The best order of 6 unequal ions in a linear harmonic trap

6 classical particles move on the x axis: 4 of kind A (charge q = 4, trap energy 0.5x²) and 2 of kind B (charge q = 9, trap energy 0.5x²). A pair at distance r adds qq′/r. Find the order in the ground state, and enclose its energy E₀.

Bounds, including the cost of other orders, are rounded outwards (lower ones down, upper ones up), and the closest rival's energy down and its slack up. Percentages come from the printed bounds.

Clusters first. Write each trap energy as kx²/2. The k total 6, so Lagrange's identity bounds the trap energy below by Σ_pairs kk′r²/12, and each pair can be minimized alone.
pair | number | energy | best r | minimum
AA | 6 | (1/12)r² + 16/r | 4.579 | 5.2415
AB | 8 | (1/12)r² + 36/r | 6 | 9.0000
BB | 1 | (1/12)r² + 81/r | 7.862 | 15.4536
So E₀ ≥ 118.90. The sum of a triple's three such pair energies has the minimum (certified as below) AAA 17.544 (×4), AAB 25.081 (×12), BAB 34.956 (×4). Each pair lies in 4 triples, and dividing the total by 4 gives E₀ ≥ 127.74. The 15 clusters of 4, divided by 6, give 134.26. The 6 clusters of 5, divided by 4, give 139.42.

In a fixed order each pair energy is convex in x′ − x, so it lies above its tangent at trial positions, a constant force qq′/r². The particles then decouple. With G the net force on one from the others, minimizing kx²/2 − Gx gives E ≥ E_trial − Σ (kx − G)²/(2k) for that whole order. Take BAAAAB at −6.2, −2.9, −0.9, 0.9, 2.9, 6.2. For each later particle, a row gives the distance, the pair energy and the force on that particle.
B₁ | 3.3, 10.909, 3.306 | 5.3, 6.792, 1.282 | 7.1, 5.07, 0.714 | 9.1, 3.956, 0.435 | 12.4, 6.532, 0.527
A₂ | 2, 8, 4 | 3.8, 4.211, 1.108 | 5.8, 2.759, 0.476 | 9.1, 3.956, 0.435
A₃ | 1.8, 8.889, 4.938 | 3.8, 4.211, 1.108 | 7.1, 5.07, 0.714
A₄ | 2, 8, 4 | 5.3, 6.792, 1.282
A₅ | 3.3, 10.909, 3.306
particle | G | kx | slack
B₁ | −6.264 | −6.2 | 0.00205
A₂ | −2.713 | −2.9 | 0.0175
A₃ | −1.478 | −0.9 | 0.167
A₄ | 1.478 | 0.9 | 0.167
A₅ | 2.713 | 2.9 | 0.0175
B₆ | 6.264 | 6.2 | 0.00205
The rows' pair energies sum to 33.259 + 18.926 + 18.17 + 14.792 + 10.909, and the trap adds 47.660. The minimum for BAAAAB is therefore in [143.34, 143.72].

trial for BAAAAB | lower | upper | gap/E₀
equal spacing 2.5 from −6.25, matched to the equilibrium | 108 | 149 | 29%
equilibrium rounded to 0.1 | 143.34 | 143.72 | 0.26%
equilibrium rounded to 0.01 | 143.6875 | 143.6961 | 0.0060%
equilibrium rounded to 0.001 | 143.695504 | 143.695538 | 2.4×10⁻⁵%
Measured from the final upper bound, the cluster bounds leave 17%, 11%, 6.6% and 3.0%.

The closest rival, ABAAAB, taken at −6.2, −3.5, −0.8, 1.1, 3, 6.3, has the unbalanced forces −0.0066, 0.1032, 0.0327, −0.4298, 0.2755, 0.1251, so it can't go below its energy less its slack, 152.640 − 0.145 = 152.495. Certifying all 9 orders (up to reflection) at their equilibria, in interval arithmetic, took 0.01 s.
rank | order | spacings | E, at least
1 | BAAAAB | 3.32, 1.96, 1.87, 1.96, 3.32 | 143.695535
2 | ABAAAB | 2.71, 2.69, 1.88, 1.95, 3.31 | 152.62
3 | AAAABB | 2.17, 1.90, 1.86, 2.67, 3.97 | 154.45
4 | AABAAB | 2.15, 2.47, 2.51, 1.96, 3.31 | 156.64
5 | AAABAB | 2.15, 1.90, 2.47, 2.56, 3.32 | 157.20
6 | ABAABA | 2.69, 2.68, 1.89, 2.68, 2.69 | 161.81
7 | AABABA | 2.13, 2.45, 2.53, 2.70, 2.66 | 166.14
8 | AAABBA | 2.14, 1.88, 2.45, 3.37, 2.64 | 167.23
9 | AABBAA | 2.12, 2.43, 3.23, 2.43, 2.12 | 170.98
The first equilibrium's energy is at most 143.695536. So 143.695535 ≤ E₀ ≤ 143.695536, and the ground state is BAAAAB. Any inequivalent order costs at least 8.9 more, about 6.2% of E₀.